Driven Jaynes–Cummings model with a Stark term: lowest level of a sector

A doublet (σz = ±1, σ₊ = σ₋† = |↑⟩⟨↓|) couples to an untruncated oscillator a. In units of a's quantum,
H = a†a + 1.5σz + 0.5σz a†a + (aσ₊ + a†σ₋) + (σ₊ + σ₋).
Enclose the lowest energy E among the states that H connects to |0,↓⟩ (no quanta).

Bounds are rounded outwards (lower ones down, upper ones up). Gaps, misses and percentage errors come from the printed numbers.

aσ₊ annihilates |0,↓⟩, and σ₊ and a†σ₋ alternately generate |0,↓⟩, |0,↑⟩, |1,↓⟩, |1,↑⟩, |2,↓⟩, …. In this chain d(n) = ⟨n|H|n⟩ and β(n) = ⟨n−1|H|n⟩², counting sites from 0.
|j,↓⟩: d(2j) = j − 1.5 − 0.5j = 0.5j − 1.5, β(2j) = j.
|j,↑⟩: d(2j+1) = j + 1.5 + 0.5j = 1.5j + 1.5, β(2j+1) = 1.
Thus d = −1.5, 1.5, −1, 3, −0.5, 4.5, 0, 6, … and β = 0, 1, 1, 1, 2, 1, 3, 1, ….

For any weight q > 0, a link can lower the energy by at most qψ(n)² + (β/q)ψ(n−1)², by a completed square. So H ≥ diag R, with R(n) = d(n) − q(n) − β(n+1)/q(n+1) and q(0) = 0. The weights q(2j) = 0.5j and q(2j+1) = 1.6 give
R(2j) = 0.5j − 1.5 − 0.5j − 0.625 = −2.125,
R(2j+1) = 1.5j + 1.5 − 1.6 − 2 = 1.5j − 2.1.
So R = −2.125, −2.1, −2.125, −0.6, −2.125, … and E ≥ R(0) = −2.125.

Now keep sites 0 to 7 exact. For the tail, q(2j) = 0.4j and q(2j+1) = 3.2 give
R(2j) = 0.5j − 1.5 − 0.4j − 0.3125 = 0.1j − 1.8125,
R(2j+1) = 1.5j + 1.5 − 3.2 − 2.5 = 1.5j − 4.2.
Beyond site 7, R(n) ≥ R(8) = −1.4125 ≥ x = −1.989, so there the pivots of H − x, eliminated inwards by p(n) = d(n) − x − β(n+1)/p(n+1), are at least q(n). From q(8) = 1.6, rounding down:
p(7): 7.989 − 4/1.6 → 5.489
p(6): 1.989 − 1/5.489 → 1.806
p(5): 6.489 − 3/1.806 → 4.827
p(4): 1.489 − 1/4.827 → 1.281
p(3): 4.989 − 2/1.281 → 3.427
p(2): 0.989 − 1/3.427 → 0.697
p(1): 3.489 − 1/0.697 → 2.054
p(0): 0.489 − 1/2.054 → 0.002
All are positive, so E ≥ −1.989. The state ψ = (20, −10, 14, −4, 5, −1, 1) has Σψ² = 739 and Σdψ² = −600 + 150 − 196 + 48 − 12.5 + 4.5 = −606, and the links subtract 2(200√1 + 140√1 + 56√1 + 20√2 + 5√1 + 1√3) ≥ 862.03, so ⟨H⟩ ≤ (−606 − 862.03)/739 ≤ −1.986.

The coupling lowers the level by S = d(0) − E ≈ 0.488. Each row is a separate certificate, whose pivots keep more digits than the worked ones.
last site kept | lower (pivots) | upper (chain cut there) | gap/S | time
1 | −2.70 (tail) | −1.80 | 1.8 | 3 ms
2 | −2.70 (tail) | −1.92 | 1.6 | 3 ms
4 | −1.9911 | −1.9830 | 0.017 | 3 ms
6 | −1.98786 | −1.98751 | 7.2e-4 | 3 ms
8 | −1.9876710 | −1.9876646 | 1.3e-5 | 3 ms
10 | −1.987667046 | −1.987666981 | 1.3e-7 | 3 ms
(tail): set by the least R further out.

The bound −2.125 misses by 28% of S, of which 31% is ⟨R⟩ − R(0) and 69% the dropped squares. Uncertified, ⟨a†a⟩ ≈ 0.353 and ⟨σz⟩ ≈ −0.691.

Second-order perturbation theory about site 0 gives −1.5 − 1/3 ≈ −1.8333, which is too high by 32% of S. Fourth order adds (1/3²)(1/3 − 1/0.5) ≈ −0.1852, and the sum, −2.0185, is too low by 6.3% of S.

With the couplings scaled by λ, new round weights, and the miss and S taken from each row's upper bound:
λ | bound from the least R | E | its miss/S
0.25 | −1.52500 | [−1.52157, −1.52156] | 16%
0.5 | −1.60000 | [−1.59516, −1.59515] | 5.1%
1.5 | −4.00 | [−2.71, −2.70] | 108%
2 | −7.30 | [−3.64, −3.63] | 172%
3 | −17.10 | [−5.96, −5.95] | 251%